Borromean windows of ABCD and its parts, in Gaussian wells

Particles move in the three-dimensional continuum at zero total momentum, with H = Σkᵢpᵢ² + gΣxᵢⱼ v(rᵢⱼ), p = −i∇ and v(r) = −exp(−r²). Here k = ħ²/2m is 1/4 for A, 1 for B, 1 for C and 1 for D, and x is 1 for AB, 0.7 for AC, 1 for AD, 0.8 for BC, 0 for BD and 0 for CD. For ABC, ABD, ACD and ABCD, numbered as written, bound the critical g above which H has negative spectrum. Which can be bound while none of their parts is?

Bounds are rounded outwards (lower ones down, upper ones up). The table's ratios come from the printed bounds, and are also rounded outwards.

Counting nodes at zero energy shows that p² + gv first binds at g₀ ∈ [2.684, 2.6841]. So a pair binds at g₀(kᵢ + kⱼ)/x, which is in [3.355, 3.356] for AB, [4.792, 4.794] for AC, [3.355, 3.356] for AD and [6.710, 6.711] for BC.
If the kinetic energy T is at least Σaᵢⱼpᵢⱼ², with each pᵢⱼ conjugate to rᵢⱼ, then H ≥ 0 for g ≤ g₀ min(a/x). The naive shares (kᵢ + kⱼ)/(number of bodies − 1) drop each pair's overall motion, and Hall and Post's (kᵢ + kⱼ)(mᵢ + mⱼ)/Σm do not. Better still, take a simplex with squared edges Dᵢⱼ, put (Dⱼₗ − Dᵢₗ)/2Dᵢⱼ of each spectator's pₗ into pᵢⱼ, match T whenever pᵢ = −pⱼ and the rest vanish, and tune D until a is nearly proportional to x. Shares and their equations are exact rationals, used unrounded, and decimals of a/x are rounded down. In the other direction, a trial state has negative energy above g = ⟨T⟩/⟨−Σxv⟩.

ABC. For AB, AC and BC, the naive a/x = (5/8, 25/28, 5/4) gives 1.677, and Hall and Post's (25/24, 1.488, 5/6) gives 2.236. Edges D₁₂ = 23, D₁₃ = 37 and D₂₃ = 47 give p₁₂ = (p₁ − p₂)/2 + (5/23)p₃, p₁₃ = (p₁ − p₃)/2 + (12/37)p₂ and p₂₃ = (p₂ − p₃)/2 + (7/47)p₁. Matching needs
a₁₂ + 0.0309 a₁₃ + 0.1232 a₂₃ ≈ 1.25
0.0799 a₁₂ + a₁₃ + 0.4211 a₂₃ ≈ 1.25
0.5147 a₁₂ + 0.6795 a₁₃ + a₂₃ ≈ 2
so T ≈ 1.116 p₁₂² + 0.7851 p₁₃² + 0.8922 p₂₃². Now a/x ≥ (1.115, 1.121, 1.115), and nothing binds up to 2.992. A Gaussian with ⟨r²⟩ ≈ (2.47, 3.28, 4.30) has ⟨T⟩ ≤ 2.026 and ⟨Σxv⟩ ≤ −0.4602, so its energy is negative from g = 4.403.

ABD. For AB and AD, the naive a/x = (5/8, 5/8) gives 1.677, and Hall and Post's (25/24, 25/24) gives 2.795. Edges D₁₂ = 34, D₁₃ = 34 and D₂₃ = 61 give p₁₂ = (p₁ − p₂)/2 + (27/68)p₃, p₁₃ = (p₁ − p₃)/2 + (27/68)p₂ and p₂₃ = (p₂ − p₃)/2. Matching needs
a₁₂ + (49/4624) a₁₃ + (1/4) a₂₃ = 5/4
(49/4624) a₁₂ + a₁₃ + (1/4) a₂₃ = 5/4
(3721/4624) a₁₂ + (3721/4624) a₁₃ + a₂₃ = 2
so T = (2312/1875) p₁₂² + (2312/1875) p₁₃² + (29/1875) p₂₃². Now a/x ≥ (1.233, 1.233), and nothing binds up to 3.309. A Gaussian with ⟨r²⟩ ≈ (3.00, 3.00, 5.39) has ⟨T⟩ ≤ 1.857 and ⟨Σxv⟩ ≤ −0.3849, so its energy is negative from g = 4.825.

ACD. For AC and AD, the naive a/x = (25/28, 5/8) gives 1.677, and Hall and Post's (1.488, 25/24) gives 2.795. Better, C's motion relative to AD has the kinetic coefficient 6/5, which its own pairs can share, and that holds them unbound up to g₀ × (6/5)/0.7 ≥ 4.601. So AD's bound, 3.355, applies to ACD too.

ABCD. For AB, AC, AD and BC, the naive a/x = (5/12, 25/42, 5/12, 5/6) gives 1.118, and Hall and Post's (25/28, 1.275, 25/28, 5/7) gives 1.917. Better, D's motion relative to ABC has the kinetic coefficient 7/6, which its own pairs can share, and that holds them unbound up to g₀ × (7/6)/1 ≥ 3.131. So ABC's bound, 2.992, applies to ABCD too. A Gaussian with ⟨r²⟩ ≈ (2.32, 3.04, 3.75, 4.01, 5.47, 6.10) has ⟨T⟩ ≤ 2.891 and ⟨Σxv⟩ ≤ −0.6453, so its energy is negative from g = 4.481.

Sums of correlated Gaussians (their number and time in brackets) give upper bounds. A cluster also has negative spectrum once any part of it does, which gives the better upper bound 3.356 for ABC (from AB), 3.356 for ABD (from AB), 3.356 for ACD (from AD) and 3.356 for ABCD (from AB). The last column is the critical g relative to the g at which one of the cluster's pairs first binds, so it is at most 1.
cluster | critical g ≥ | ≤, small basis | ≤, large basis | ratio
ABC | 2.992 | 3.537 (8, 0.1 s) | 3.366 (32, 1.1 s) | [0.891, 1.000]
ABD | 3.309 | 3.393 (8, 0.3 s) | 3.358 (32, 1.5 s) | [0.985, 1.000]
ACD | 3.355 | 3.371 (8, 0.1 s) | 3.358 (32, 1.1 s) | [0.999, 1.000]
ABCD | 2.992 | 3.596 (10, 0.3 s) | 3.377 (48, 3.5 s) | [0.891, 1.000]
For ABC no window below the pair's 3.355 is proved. For ABD no window below the pair's 3.355 is proved. ACD has exactly the critical g of AD, and so no window. For ABCD no window below the pair's 3.355 is proved.